Anticommutation bounds for the Kitaev model in a field on a 16-site fragment of the honeycomb lattice

With Pauli matrices X, Y, Z on 16 sites, H is the sum of
−XᵢXⱼ on i–j = 5–8, 6–9, 11–12, 14–16
−YᵢYⱼ on i–j = 1–3, 2–4, 5–6, 8–11, 9–12, 13–15
−3ZᵢZⱼ on i–j = 1–2, 3–5, 4–6, 7–8, 9–10, 11–13, 12–14, 15–16
−Zᵢ on every site
Bound its lowest eigenvalue E₀.

Bounds, including those on the stars' eigenvalues, are rounded outwards (lower ones down, upper ones up). Percentages come from the printed bounds.

The 34 terms alone give E₀ ≥ −26×1 − 8×3 = −50. If strings P anticommute in pairs, (Σ cP)² = Σ c². Split H into such groups, and add up their minima:
  −X₅X₈ − Y₈Y₁₁ − 3Z₇Z₈ ≥ −√11
  −X₆X₉ − Y₅Y₆ − 3Z₄Z₆ ≥ −√11
  −X₁₁X₁₂ − Y₉Y₁₂ − 3Z₁₂Z₁₄ ≥ −√11
  −X₁₄X₁₆ − 3Z₁₅Z₁₆ ≥ −√10
  −Y₁Y₃ − 3Z₃Z₅ ≥ −√10
  −Y₂Y₄ − 3Z₁Z₂ ≥ −√10
  −Y₁₃Y₁₅ − 3Z₁₁Z₁₃ ≥ −√10
  the 17 terms left, one by one, ≥ −19
So E₀ ≥ −3×√11 − 4×√10 − 3 − 16×1 ≥ −41.599.

Halving some terms between two groups does better:
  −0.5X₅X₈ − 0.5Y₅Y₆ − 3Z₃Z₅ ≥ −√9.5
  −0.5X₅X₈ − 0.5Y₈Y₁₁ − 3Z₇Z₈ ≥ −√9.5
  −0.5X₆X₉ − 0.5Y₅Y₆ − 3Z₄Z₆ ≥ −√9.5
  −0.5X₆X₉ − 0.5Y₉Y₁₂ − 3Z₉Z₁₀ ≥ −√9.5
  −0.5X₁₁X₁₂ − 0.5Y₈Y₁₁ − 3Z₁₁Z₁₃ ≥ −√9.5
  −0.5X₁₁X₁₂ − 0.5Y₉Y₁₂ − 3Z₁₂Z₁₄ ≥ −√9.5
  −0.5X₁₄X₁₆ − 3Z₁₅Z₁₆ ≥ −√9.25
  −0.5X₁₄X₁₆ − Z₁₆ ≥ −√1.25
  −0.5Y₁Y₃ − 3Z₁Z₂ ≥ −√9.25
  −0.5Y₁Y₃ − Z₁ ≥ −√1.25
  −0.5Y₂Y₄ − Z₂ ≥ −√1.25
  −0.5Y₂Y₄ − Z₄ ≥ −√1.25
  −0.5Y₁₃Y₁₅ − Z₁₃ ≥ −√1.25
  −0.5Y₁₃Y₁₅ − Z₁₅ ≥ −√1.25
  the 10 terms left, one by one, ≥ −10
So E₀ ≥ −6×√9.5 − 2×√9.25 − 6×√1.25 − 10×1 ≥ −41.285.

Or split H into stars, each with the field on a site and half of each of its bonds. Their lowest eigenvalues are at least −2.55 for {1,2,3,4,13,14,15,16}, −2.599 for {5,6,8,9,11,12} and −2.5 for {7,10}, so E₀ ≥ −40.994.

From above, take a stabilizer state with Z₁ = Z₂ = Z₃ = Z₄ = Z₅ = Z₆ = Z₇ = Z₈ = Z₉ = Z₁₀ = Z₁₁ = Z₁₂ = Z₁₃ = Z₁₄ = Z₁₅ = Z₁₆ = +1. Then Z₁Z₂ = Z₁·Z₂ = +1, Z₃Z₅ = Z₃·Z₅ = +1, Z₄Z₆ = Z₄·Z₆ = +1, Z₇Z₈ = Z₇·Z₈ = +1, Z₉Z₁₀ = Z₉·Z₁₀ = +1, Z₁₁Z₁₃ = Z₁₁·Z₁₃ = +1, Z₁₂Z₁₄ = Z₁₂·Z₁₄ = +1 and Z₁₅Z₁₆ = Z₁₅·Z₁₆ = +1. The other 10 terms average 0, as each anticommutes with one of these (X₅X₈ with Z₅, X₆X₉ with Z₆, X₁₁X₁₂ with Z₁₁, X₁₄X₁₆ with Z₁₄, Y₁Y₃ with Z₁, Y₂Y₄ with Z₂, Y₅Y₆ with Z₅, Y₈Y₁₁ with Z₈, …). So E₀ ≤ −8×3 − 16×1 = −40.

A Lanczos vector on 65,536 states certifies E₀ ≤ −40.62259. Relative to that upper bound, the groups are 1.6% off, the stars 0.91% and the stabilizer state 1.5%. A moment bound minimizes ⟨H⟩ requiring only ⟨O†O⟩ ≥ 0, for O in the span of 1 and:
  the 48 single Paulis (174 moments after symmetry): E₀ ≥ −42.100, 3.6% off
  the 34 terms, knowing only which anticommute (Lovász): E₀ ≥ −40.887, 0.65% off
  the terms, with their true products (525 moments, 0.2 s): E₀ ≥ −40.716, 0.23% off
  + all strings on a site or bond (1697 moments, 3 s): E₀ ≥ −40.6239, 0.0032% off
  + products of touching terms (2294 moments, 5 s): E₀ ≥ −40.6227, <0.001% off

Uncertified means of each type of term:
term | Lovász | last relaxation | a ground state
XX | 0.165 | 0.124 | 0.124
YY | 0.182 | 0.124 | 0.124
ZZ | 0.977 | 0.981 | 0.981
Z | 0.980 | 0.990 | 0.990